Stark shift of 4-fluorotoluene at 1 kV/cm

Treat 4-fluorotoluene (SMILES Cc1ccc(F)cc1) as a rigid rotor with principal axes a, b and c, ignoring nuclear spin. Its calculated dipole (B3LYP/def2-SVPD) is 1.96 D along the a axis. With no angular momentum about the field, a state is a function of the field's direction n = (x, y, z) in the frame (a, b, c). In GHz, with its rounded rotational constants, a coupling of 0.5034 per D·kV/cm and L = −i n×∇ on the unit sphere,

H = 5.5 L_x² + 1.42 L_y² + 1.14 L_z² − 0.987x.

Bound its lowest eigenvalue E, and how well 1 kV/cm orients the dipole. All claims are about this model, not about experiment.

Bounds, including derived ones and any figure marked "at least", are rounded outwards (lower ones down, upper ones up). Gaps and percentages come from the printed bounds.

The field term alone gives E ≥ −0.987. To use the kinetic energy, take Barta's bound E ≥ min Hψ/ψ with ψ = exp(k·n). The linear part of this local energy is (2.56k_x − 0.987)x, when k_y = k_z = 0, and the rest is −5.5(n×k)_x² − 1.42(n×k)_y² − 1.14(n×k)_z². Cancelling the linear part, with k ≈ (0.386, 0, 0), proves E ≥ −0.2111. The better choice k = (0.34, 0, 0) has

Hψ/ψ ≈ −0.1166x − 0.13178y² − 0.16415z².

Add 0.1642(x² + y² + z² − 1), which is zero, and complete the squares:

0.1642(x − 0.3551)² + 0.03242y² + 4.8×10⁻⁵ z² − 0.1849.

Done in exact fractions, this gives E ≥ −0.1849.

From above, k = (0.37, 0, 0) has |⟨n⟩| = coth 2|k| − 1/(2|k|) = 0.2381070, with |k| = 0.3700000, and energy (0.2381070/0.3700000)(1.28·0.37² − 0.987·0.37). Hence E ≤ −0.12224.

For a convergent ladder, keep the spherical harmonics up to J, and within the rest replace the field term by its minimum, −0.987. That lowers H and leaves only shell J + 1 coupled; higher shells lie above 1.14(J + 2)(J + 3) − 0.987. At J = 0 the coupled levels solve E = −0.987²/[3(1.5730 − E)], the rest of shell 1 lies at 5.6530 and 5.9330, and the bound is the least of all these.

J | lower | Ritz (upper) | gap/|E| | time
0 | −0.19 | 0 | 155% | 6 ms
1 | −0.1228 | −0.1211 | 1.4% | 5 ms
2 | −0.1225756 | −0.1225722 | 0.0028% | 8 ms
3 | −0.12257533 | −0.12257532 | 8.2×10⁻⁶% | 7 ms

So the exponentials miss E by 51% from below and 0.27% from above, and the ladder passes them at J = 1 and J = 2. Second-order perturbation theory, −(0.987²/2.56)/3 = −0.12684, is too low by at least 0.0042. Harmonic libration about the field, with quanta 1.500 and 1.674, gives half their sum less 0.987, or 0.6, too high by at least 0.72.

E is concave in the field, and its slope against the relative field is −0.987⟨cos⟩, for the angle between dipole and field. At 0.99 and 1.01 kV/cm it is at least −0.120214 and −0.124958, against at most −0.122575 midway. So (−0.120214 + 0.122575)/0.01 ≤ 0.987⟨cos⟩ ≤ (−0.122575 + 0.124958)/0.01, and for 4-fluorotoluene ⟨cos⟩ lies in [0.2392, 0.2415]. The next eigenvalue of this H, 2.56 above E without a field, lies in [2.631622, 2.631623] by the last row's matrices, which is 2.75419 to 2.75420 above it.

Gaps and ratios use the printed bounds unless stated. Intermediate decimals and uncertified values are each rounded from full precision. The comparisons with E use the table's best bounds, which are tighter than the worked exponentials'.